Extended Bose–Hubbard model on the simple cubic lattice at filling 1

Each site of the infinite simple cubic lattice holds any number of bosons, n = b†b. A site has 6 neighbours.
H = −Σ_⟨ij⟩ K_ij + 3 Σ_⟨ij⟩ n_i n_j + Σ u_i, with K_ij = b_i†b_j + h.c. and u = 30n(n − 1).
Bound e, the lowest energy per site at mean density ⟨n⟩ = 1.

Bounds and percentage ranges are rounded outwards (lower ends down, upper ends up). Gaps and other percentages come from the printed numbers.

Anderson's bound writes H as a sum of overlapping cluster Hamiltonians h, each at least its lowest level. A chemical potential handles the density: replacing u by v = u − 21n shifts e by −21. Each h conserves N = Σ n, so small N can be diagonalized (levels at or near the minimum are rounded down, to certified floors). For the tail of large N, h is bounded by a sum of one-site floors, since ±K_ij ≤ n_i + n_j, and n_i n_j ≥ 0.
A bond has h = −K₁₂ + 3n₁n₂ + (1/6)(v₁ + v₂). On |1, 1⟩, |2, 0⟩ (symmetrized) it is [−4, −2; −2, 3]. For N = 0…2 the lowest levels are 0, −4.5, −4.5312. For whole n the floor is 5n² − 9.5n ≥ 5n − 9.5 on each end, so h ≥ 5N − 19, which is at least −4 from N = 3 on. So e ≥ 21 + 3 × (−4.5312) ≥ 7.406.

For the star of bonds around a site, let h be 0.84u − 32.9n at the centre, plus the mean of 0.16u − 13.4n − 3K + 9n n_centre over its 6 neighbours. For N = 0…10 the lowest levels are 0, −32.949, −33.897, −34.768, −35.572, −36.311, −36.984, −37.5852, −37.059, −36.414, −35.662, and none is below −34.804 from there to N = 26. For whole n the floor is 25.2n² − 61.1n ≥ 3.6n − 39.5 on the centre and 0.8n² − (53/15)n ≥ 3.6n − 236/15 on each of 6 tips, so h ≥ 3.6N − 133.9, which is at least −36.7 from N = 27 on. The stars add up to H with u replaced by u − 46.3n, so e ≥ 46.3 − 37.5852 ≥ 8.714.

Trial states bound e from above. The best Gutzwiller product of one-site states that was found has n = 1. On-site energy 0, neighbours' interaction 9 and hopping 0 give e ≤ 9.000. Products of clusters of 2 sites, holding 1/6 of the bonds, give 8.965. Those of 4 sites, holding 1/3 of the bonds, give 8.930. A pair gas starts from n = 1 everywhere, with energy 9. Exciting a bond to (|2, 0⟩ + |0, 2⟩)/√2 costs Δ = 57, with matrix element τ = 2. Let ψ be the square root of a distribution that excites disjoint bonds with weight y² each, y = 0.035. As ψ ≥ 0 and no off-diagonal element of H is positive, other hops can be dropped, and a bond that is excited with probability w adds at most w(Δ − 2τ/y). The monomer–dimer recursion gives w ≥ 0.001208. With 3 bonds per site that adds at most −0.207, so e ≤ 8.793.

In the table, a cluster's bonds first have equal weights within a class, each with its share of its ends. Then each u, n, K_ij and n_i n_j gets its own weight. The chemical potential is optimized for every entry. Sectors up to the listed N are certified one by one, on symmetric states, which hold the lowest level by Perron–Frobenius. A double star is a bond and every bond that touches it. An asterisk means that the tail's floor is reached, so a higher N could do better. Gaps from the reweighted bounds to 8.793 are relative to T = 0.414, the size of the retained hopping energy in the pair gas.
clusters | sites | N ≤ | states in the largest sector | e ≥ (equal) | e ≥ (reweighted) | gap | seconds
bonds | 2 | 24 | 13 | 7.406 | 7.406 | 335% | 0.09
4-rings | 4 | 8 | 29 | 8.277 | 8.277 | 125% | 0.05
two 4-rings on one bond | 6, 6 | 17 | 6666 | 8.410 | 8.511* | 68% | 8
stars | 7 | 26 | 4542 | 8.605 | 8.714 | 19% | 5
double stars | 12 | 21 | 103899 | 8.346* | 8.696* | 23% | 91

Once averaged over the lattice's symmetries, a state has the same ⟨n⟩, ⟨u⟩ and ⟨K⟩ throughout each class, and reweighting exploits that. The optimum of the equally weighted stars has these uncertified averages:
part | averages | its best share of the class's u or K
α: 1 site of degree 6 | ⟨n⟩ = 1.00, ⟨u⟩ = 0.76 | 0.84
β: 6 sites of degree 1 | ⟨n⟩ = 1.00, ⟨u⟩ = 0.19 | 0.16
6 bonds α–β | ⟨K⟩ = 0.28 | 1.00
After reweighting, ⟨u⟩ = 0.40 on sites and ⟨K⟩ = 0.22 on bonds. Leaving the weights of n or of u unoptimized gives 8.671 or 8.605. With all weights free, also making equivalent sites agree on every P(n) up to n = 4 adds nothing visible. At the reweighted optimum (8.714) the 7-site cluster has N = 7. Thus 8.714 ≤ e ≤ 8.793, and the Gutzwiller bound is too high by 50% to 70% of T.

With the hopping scaled by s, using reweighted stars:
s | e ≥ | Gutzwiller e ≤ | its largest |⟨b⟩|
1/4 | 8.985 | 9.000 | 0
1/2 | 8.938 | 9.000 | 0
3/4 | 8.852 | 9.000 | 0
5/4 | 8.513 | 9.000 | 0
3/2 | 8.232 | 9.000 | 0
2 | 7.367 | 8.799 | 0.47
As e is concave in s, the true hopping energy at s = 1 is at least (8.513 − 8.793)/0.25 = −1.12 and at most (8.793 − 8.938)/0.5 = −0.29.